Four estimates tested against bounds for the quantum Blume–Capel model on an open chain of three sites

The bonds ⟨ij⟩ are 1–2, 2–3. For spins 1, H = Σ J SᵢᶻSⱼᶻ + Σ D (Sᵢᶻ)² − Σ h Sᵢˣ. On which side of the lowest eigenvalue E₀ do the usual estimates from three moments of a state φ fall?
  (a) J = 1; D = 2; h = 2; φ is built from a configuration of lowest energy
  (b) J = −1; D = −1 on site 2 and 3 elsewhere; h = 2 on site 2 and 4 elsewhere; φ is built from a configuration of lowest energy

Bounds are rounded outwards (lower ones down, upper ones up), while estimates and Ritz values are rounded to the nearest. Percentages come from the rounded numbers as printed.

(a) To avoid roots, write each coefficient as ψ times √2 for every site with Sᶻ = 0. No off-diagonal element is positive, so by Perron–Frobenius some ground state is nonnegative and has every symmetry. Up to the site permutation (1 3), and flipping all spins, the amplitudes (with their weights) are ψ₁ on ↑↑↑ (2), ψ₂ on ↑↑0 (8), ψ₃ on ↑↑↓ (4), ψ₄ on ↑0↑ (4), ψ₅ on ↑00 (16), ψ₆ on ↑0↓ (4), ψ₇ on ↑↓↑ (2), ψ₈ on ↑↓0 (8), ψ₉ on 0↑0 (8), ψ₁₀ on 000 (8). The weight w counts the configurations that share an amplitude, times 2 for each site with Sᶻ = 0. H is symmetric for the squared norm Σ wψ², and ⟨H⟩ = Σ wψ(Hψ)/Σ wψ². On the amplitudes, H acts as
  (Hψ)₁ = 8ψ₁ − 4ψ₂ − 2ψ₄
  (Hψ)₂ = −ψ₁ + 5ψ₂ − ψ₃ − 2ψ₅ − 2ψ₉
  (Hψ)₃ = −2ψ₂ + 6ψ₃ − 2ψ₆ − 2ψ₈
  (Hψ)₄ = −ψ₁ + 4ψ₄ − 4ψ₅ − ψ₇
  (Hψ)₅ = −ψ₂ − ψ₄ + 2ψ₅ − ψ₆ − ψ₈ − 2ψ₁₀
  (Hψ)₆ = −2ψ₃ − 4ψ₅ + 4ψ₆
  (Hψ)₇ = −2ψ₄ + 4ψ₇ − 4ψ₈
  (Hψ)₈ = −ψ₃ − 2ψ₅ − ψ₇ + 3ψ₈ − 2ψ₉
  (Hψ)₉ = −2ψ₂ − 2ψ₈ + 2ψ₉ − 2ψ₁₀
  (Hψ)₁₀ = −4ψ₅ − 2ψ₉

φ = (0, 0, 0, 0, 0, 0, 0, 0, 0, 1) has Hφ = (0, 0, 0, 0, −2, 0, 0, 0, −2, 0) and H²φ = (0, 8, 0, 8, −4, 8, 0, 8, −4, 12). Its means of H, H² and H³ are 0/8, 96/8, 192/8, so its energy is η = 0, with variance σ² = 12 and third central moment κ = 24. In the span of φ and Hφ, the Ritz values are η + y ± √(y² + σ²) with y = κ/(2σ²), here 1 ± √(1 + 12) ≈ −2.606, 4.606, and φ's squared overlap with the lower state is p = [1 + y/√(y² + σ²)]/2 ≈ 0.639.

For any positive ψ, the lowest level is a weighted average of the entry-by-entry ratios Hψ/ψ, as the overlap of ψ with that nonnegative ground state shows. So the least ratio is a lower bound (Barta), while ⟨H⟩ is an upper bound. ψ = (11, 19, 14, 23, 35, 22, 20, 26, 35, 56) gives Hψ = (−34, −70, −50, −79, −132, −80, −70, −96, −132, −210), with ratios of about −3.09, −3.68, −3.57, −3.43, −3.77, −3.64, −3.5, −3.69, −3.77, −3.75. The least gives E₀ ≥ −132/35 ≥ −3.7715, and ⟨H⟩ = (−748 − 10640 − 2800 − 7268 − 73920 − 7040 − 2800 − 19968 − 36960 − 94080)/(242 + 2888 + 784 + 2116 + 19600 + 1936 + 800 + 5408 + 9800 + 25088) ≤ −3.7316.

Hence −3.7715 ≤ E₀ ≤ −3.7316, a gap of 1.1% of the trial energy's depth below the best unsymmetrized configuration (at 0). Numerically (uncertified) E₀ ≈ −3.7327, so the lower bound has 97% of the slack.

Set against that enclosure, the estimates from φ (with the Ritz values and p unrounded) are
  Weinstein, η − σ: −3.464, above E₀
  Temple, η − σ²/(β − η) with the upper Ritz value for β: −2.606, above E₀
  Davidson, which multiplies the lower Ritz value's gain on η by 2 − p: −3.547, above E₀
  connected moments, η − σ⁴/κ: −6.000, below E₀
Temple's formula has returned the lower Ritz value, an upper bound: it needs a β that is at most the second level. Weinstein's interval η ± σ always holds some level, but here not the lowest.

(b) Now
  (Hψ)₁ = 3ψ₁ − 8ψ₂ − 2ψ₄
  (Hψ)₂ = −2ψ₁ + ψ₂ − 2ψ₃ − 2ψ₅ − 4ψ₉
  (Hψ)₃ = −4ψ₂ + 5ψ₃ − 2ψ₆ − 4ψ₈
  (Hψ)₄ = −ψ₁ + 6ψ₄ − 8ψ₅ − ψ₇
  (Hψ)₅ = −ψ₂ − 2ψ₄ + 3ψ₅ − 2ψ₆ − ψ₈ − 4ψ₁₀
  (Hψ)₆ = −2ψ₃ − 8ψ₅ + 6ψ₆
  (Hψ)₇ = −2ψ₄ + 7ψ₇ − 8ψ₈
  (Hψ)₈ = −2ψ₃ − 2ψ₅ − 2ψ₇ + 3ψ₈ − 4ψ₉
  (Hψ)₉ = −4ψ₂ − 4ψ₈ − ψ₉ − 2ψ₁₀
  (Hψ)₁₀ = −8ψ₅ − 2ψ₉

φ = (0, 0, 0, 0, 0, 0, 0, 0, 1, 0) has Hφ = (0, −4, 0, 0, 0, 0, 0, −4, −1, −2) and H²φ = (32, 0, 32, 0, 16, 0, 32, −8, 37, 2). Its means of H, H² and H³ are −8/8, 296/8, −72/8, so η = −1, with σ² = 36 and κ = 100. The Ritz values are 7/18 ± √(625/324 + 36) ≈ −5.770, 6.548, and p ≈ 0.613.

ψ = (25, 31, 19, 15, 21, 15, 15, 24, 39, 30) gives Hψ = (−203, −255, −155, −118, −172, −116, −117, −194, −319, −246), with ratios of about −8.12, −8.23, −8.16, −7.87, −8.19, −7.73, −7.8, −8.08, −8.18, −8.2. The least gives E₀ ≥ −255/31 ≥ −8.2259, and ⟨H⟩ = (−10150 − 63240 − 11780 − 7080 − 57792 − 6960 − 3510 − 37248 − 99528 − 59040)/(1250 + 7688 + 1444 + 900 + 7056 + 900 + 450 + 4608 + 12168 + 7200) ≤ −8.1606.

Hence −8.2259 ≤ E₀ ≤ −8.1606, a gap of 0.91% of the trial energy's depth below the best unsymmetrized configuration (at −1). Numerically E₀ ≈ −8.1615, so the lower bound has 99% of the slack.

Set against that enclosure, the estimates from φ (with the Ritz values and p unrounded) are
  Weinstein: −7.000, above E₀
  Temple: −5.770, above E₀
  Davidson: −7.617, above E₀
  connected moments: −13.960, below E₀